A characteristic polynomial for the transverse-field Ising model on the complete graph of five sites

The bonds ⟨ij⟩ are 1–2, 1–3, 1–4, 1–5, 2–3, 2–4, 2–5, 3–4, 3–5, 4–5. With Pauli matrices, H = Σ J ZᵢZⱼ − Σ h Xᵢ. Enclose the lowest eigenvalue E₀ for
  (a) J = −3; h = 2
  (b) J = −1; h = 2

Bounds are rounded outwards (lower ones down, upper ones up). Percentages come from the rounded numbers as printed.

(a) No off-diagonal element is positive, so by Perron–Frobenius some ground state is nonnegative and has every symmetry. Up to the site permutations (1 2 3 4 5) and (1 2), and flipping all spins, the amplitudes (with their weights) are ψ₁ on ↑↑↑↑↑ (2), ψ₂ on ↓↑↑↑↑ (10), ψ₃ on ↓↓↑↑↑ (20). The weight w counts the configurations that share an amplitude. H is symmetric for the squared norm Σ wψ², and ⟨H⟩ = Σ wψ(Hψ)/Σ wψ². On the amplitudes, H acts as
  (Hψ)₁ = −30ψ₁ − 10ψ₂
  (Hψ)₂ = −2ψ₁ − 6ψ₂ − 8ψ₃
  (Hψ)₃ = −4ψ₂
The sums of the principal minors, size by size, are −30 − 6 = −36; 160 − 32 = 128; 960. So q(x) = det(x − H) = x³ + 36x² + 128x − 960.

Expand about a whole number just below the spectrum: q(−31 + u) = u³ − 57u² + 779u − 123. The roots u are real because H is Hermitian, and positive because the signs alternate. With cₖ the coefficient of uᵏ, Σ 1/u = −c₁/c₀ and Σ 1/u² = (c₁² − 2c₀c₂)/c₀², and each sum exceeds the term of the lowest root. Σ 1/u = 19/3 gives E₀ ≥ −30.8422 (Newton's step), and Σ 1/u² = (779² − 2·123·57)/123² gives E₀ ≥ −31 + 123/√592819 ≥ −30.8403. The quotient of the sums is a weighted mean of the roots, so E₀ ≤ −31 + 779·123/592819 ≤ −30.8383. The trial state ψ = (12, 1, 0) has Hψ = (−370, −30, −4) and ⟨H⟩ = (−8880 − 300)/(288 + 10) = −4590/149 ≤ −30.8053.

Hence −30.8403 ≤ E₀ ≤ −30.8383, a gap of 0.24% of the upper bound's depth below the best unsymmetrized configuration (at −30). Numerically (uncertified) E₀ ≈ −30.84024, so the upper bound has 97% of the slack.

(b) Now
  (Hψ)₁ = −10ψ₁ − 10ψ₂
  (Hψ)₂ = −2ψ₁ − 2ψ₂ − 8ψ₃
  (Hψ)₃ = −4ψ₂ − 4ψ₃
The minors add to −10 − 2 − 4 = −16; 40 − 24 = 16; 320. So q(x) = x³ + 16x² + 16x − 320.

Now q(−13 + u) = u³ − 23u² + 107u − 21. Σ 1/u = 107/21 gives E₀ ≥ −12.8038, and Σ 1/u² = (107² − 2·21·23)/21² gives E₀ ≥ −13 + 21/√10483 ≥ −12.7949. Their quotient gives E₀ ≤ −13 + 107·21/10483 ≤ −12.7856. The trial state ψ = (7, 2, 1) has Hψ = (−90, −26, −12) and ⟨H⟩ = (−1260 − 520 − 240)/(98 + 40 + 20) = −1010/79 ≤ −12.7848.

Hence −12.7949 ≤ E₀ ≤ −12.7856, a gap of 0.33% of the upper bound's depth below the best unsymmetrized configuration (at −10). Numerically E₀ ≈ −12.79476, so the upper bound has 98% of the slack.